Stability against breakup of charges (−2, +3, −2, +3) of masses (5, 3, 1.5, 1)

Four point charges move in continuous three-dimensional space, with H = Σ pᵢ²/2mᵢ + Σᵢ<ⱼ qᵢqⱼ/rᵢⱼ and ħ = 1. Particles 1 to 4 have charges −2, +3, −2, +3 and masses 5, 3, 1.5, 1. E is the bottom of the spectrum, at zero total momentum. Labels such as 12 name groups of particles. Is there a bound state, and by how much?

All bounds are rounded outwards (lower ones down, upper ones up). Percentages come from the printed numbers and, except the first trial function's, are rounded down.

By the HVZ theorem the continuum starts at the lowest breakup into two fragments. A trial energy proves binding only against lower bounds on those. A fragment with no attraction counts as 0, and a pair with attraction −g/r and ν = 1/mᵢ + 1/mⱼ has −g²/(2ν). Triples are bounded below by a verified local energy (Barta) or by their pairs. Upper bounds come from Gaussians or from their own breakups. Rounded outwards:
12: g = 6, ν = 8/15, energy −33.75
14: g = 6, ν = 1.2, energy −15
23: g = 6, ν = 1, energy −18
34: g = 6, ν = 5/3, energy −10.8
123: [−36.900, −36.816], at least 9.0% below its pair 12
124: [−33.792, −33.750], not shown to be below its pair 12
134: [−17.849, −17.782], at least 18% below its pair 14
234: [−18.025, −18.000], not shown to be below its pair 23

The breakups are:
fragments | their charges | energy
12 + 34 | +1, +1 | −44.55
123 + 4 | −1, +3 | [−36.900, −36.816]
124 + 3 | +4, −2 | [−33.792, −33.750]
14 + 23 | +1, +1 | −33
234 + 1 | +4, −2 | [−18.025, −18.000]
134 + 2 | −1, +3 | [−17.849, −17.782]
13 + 24 | −4, +6 | 0
The lowest is 12 + 34.

A first trial function is exp(−Σ aᵢⱼrᵢⱼ²), with a₁₂ = 36, a₁₄ = 0.048, a₂₃ = 0.069, a₃₄ = 3.6 and the rest zero. Its kinetic energy is (3/2)Σaν ≈ (3/2)(36 × 8/15 + 0.048 × 1.2 + 0.069 × 1 + 3.6 × 5/3) ≈ 38.0. Each ⟨1/r⟩ is √(8/(πΩ)), where Ω is the pair's resistance in a network of conductances aᵢⱼ: Ω₁₂ = 0.02776, Ω₁₃ = 8.603, Ω₁₄ = 8.652, Ω₂₃ = 8.598, Ω₂₄ = 8.648, Ω₃₄ = 0.2756. The potential energy is −6 × 9.578 + 4 × 0.5441 − 6 × 0.5425 − 6 × 0.5442 + 9 × 0.5426 − 6 × 3.040 ≈ −75.2. The total, about −37.2, is 16% short of −44.550.

Sums of such Gaussians, with every aᵢⱼ locally optimized as a random search adds terms, under a growing cap on their widths, give in ball arithmetic the upper bounds U. Margins are relative, and rounded down.
Gaussians | U | margin below −44.550 | seconds
1 | −37.4 | −16.1% | 0.07
3 | −42.8 | −3.93% | 0.2
8 | −44.2 | −0.786% | 0.5
20 | −44.408 | −0.319% | 1.1
60 | −44.474 | −0.171% | 2.3
200 | −44.523 | −0.0607% | 10

The best U stays 0.027 above the fragments' upper bound, with ⟨r₂₄⟩ = 44 in the last trial state. So no binding is found, though these bounds don't exclude it. A separate splitting of H into triples gives E ≥ −46.11, so the binding energy is at most 1.56.